Frustrating spins 3/2 on a singly bridged pair of triangles

All 6 sites have spin s = 3/2. H = Σ J Sᵢ·Sⱼ over 7 bonds:
J = 4 on 3–4
J = 1 on 1–2, 2–3, 4–5, 4–6
J = x on 1–3, 5–6
As x rises from 0, bound the first point x* at which the ground state's total spin changes.

Bounds are rounded outwards (lower ones down, upper ones up), and the intercepts and slopes of the states' lines are rounded up. Percentages come from the printed bounds.

Write H = A + xB. For x ≤ 0, Lieb–Mattis applies to the sublattices {1,3,5,6} and {2,4}, of spins 4×3/2 = 6 and 2×3/2 = 3, so S = 3. Let E be the lowest energy with S = 3, and F that of the other 9 sectors. Certified diagonalization (<0.1 s) gives, at x = 0:
S | multiplets | energy ≥ | slope ⟨B⟩ ≤
0 | 34 | −19.780 | −2.048
1 | 90 | −20.834 | −0.104
2 | 120 | −22.013 | 2.875
3 | 120 | −22.964 | 4.062
4 | 96 | −20.988 | 3.988
5 | 64 | −18.150 | 3.832
6 | 35 | −14.353 | 3.453
The 3 sectors left out have energy ≥ −7.287.

Split B into solvable pieces:
  S₁·S₃ ≥ −(3/2)×(3/2 + 1) = −3.75
  S₅·S₆ ≥ −(3/2)×(3/2 + 1) = −3.75
So B ≥ −3.75 − 3.75 = −7.5. By Weyl, F ≥ −22.013 − 7.5x while E's state at x = 0 gives E ≤ −22.963 + 4.062x, so x* ≥ 0.95/11.562 ≥ 0.0821.

E and F are concave, so they lie above their chords and below their states' lines ⟨A⟩ + x⟨B⟩. The spin holds while one of E's lines is under F's chords, and has changed once one of F's lines is under E's chords. A coarse scan first finds the spin changed at x = 0.5, so start there.
x = 0.5: E ≥ −20.976 with line −22.909 + 3.867x, and F ≥ −21.31 (S = 2) with line −21.681 + 0.745x.
  −22.909 + 3.867x minus F's chord is −0.896 at 0 and 0.3345 at 0.5, so x* ≥ 0.5×0.896/1.2305 ≥ 0.364.
  −21.681 + 0.745x minus E's chord is 1.283 at 0 and −0.3325 at 0.5, so x* ≤ 0.5×1.283/1.6155 ≤ 0.398.
x = 0.38: E ≥ −21.444 with line −22.935 + 3.928x, and F ≥ −21.403 (S = 2) with line −21.712 + 0.817x.
  [0, 0.38] is safe: at worst, at 0.38, −21.442 < −21.403.
  −22.935 + 3.928x minus F's chord is −0.03936 at 0.38 and 0.339 at 0.5, so x* ≥ 0.38 + 0.12×0.03936/0.37836 ≥ 0.3924.
  −21.712 + 0.817x minus E's chord is 0.04246 at 0.38 and −0.3275 at 0.5, so x* ≤ 0.38 + 0.12×0.04246/0.36996 ≤ 0.3938.
x = 0.3944: E ≥ −21.3872 with line −22.9333 + 3.9204x, and F ≥ −21.3912 (S = 2) with line −21.7098 + 0.8082x.
  −22.9333 + 3.9204x minus F's chord is −0.040548 at 0.38 and 0.00410576 at 0.3944, so x* ≥ 0.38 + 0.0144×0.040548/0.04465376 ≥ 0.3930.
  −21.7098 + 0.8082x minus E's chord is 0.041316 at 0.38 and −0.00384592 at 0.3944, so x* ≤ 0.38 + 0.0144×0.041316/0.04516192 ≤ 0.3932.

So 0.3930 ≤ x* ≤ 0.3932. The width is 0.051% of the lower end, and Weyl's bound reached 21% of that end. To first order in x, S = 1 would cross at (−20.834 + 22.964)/(4.062 + 0.104) ≈ 0.511. Classical spins start to cant near 0.500. Further diagonalization finds a ground state with S = 2 at x = 0.394 and 0.5; S = 0 at x = 1, 1.5, 2, 3, 5 and 10.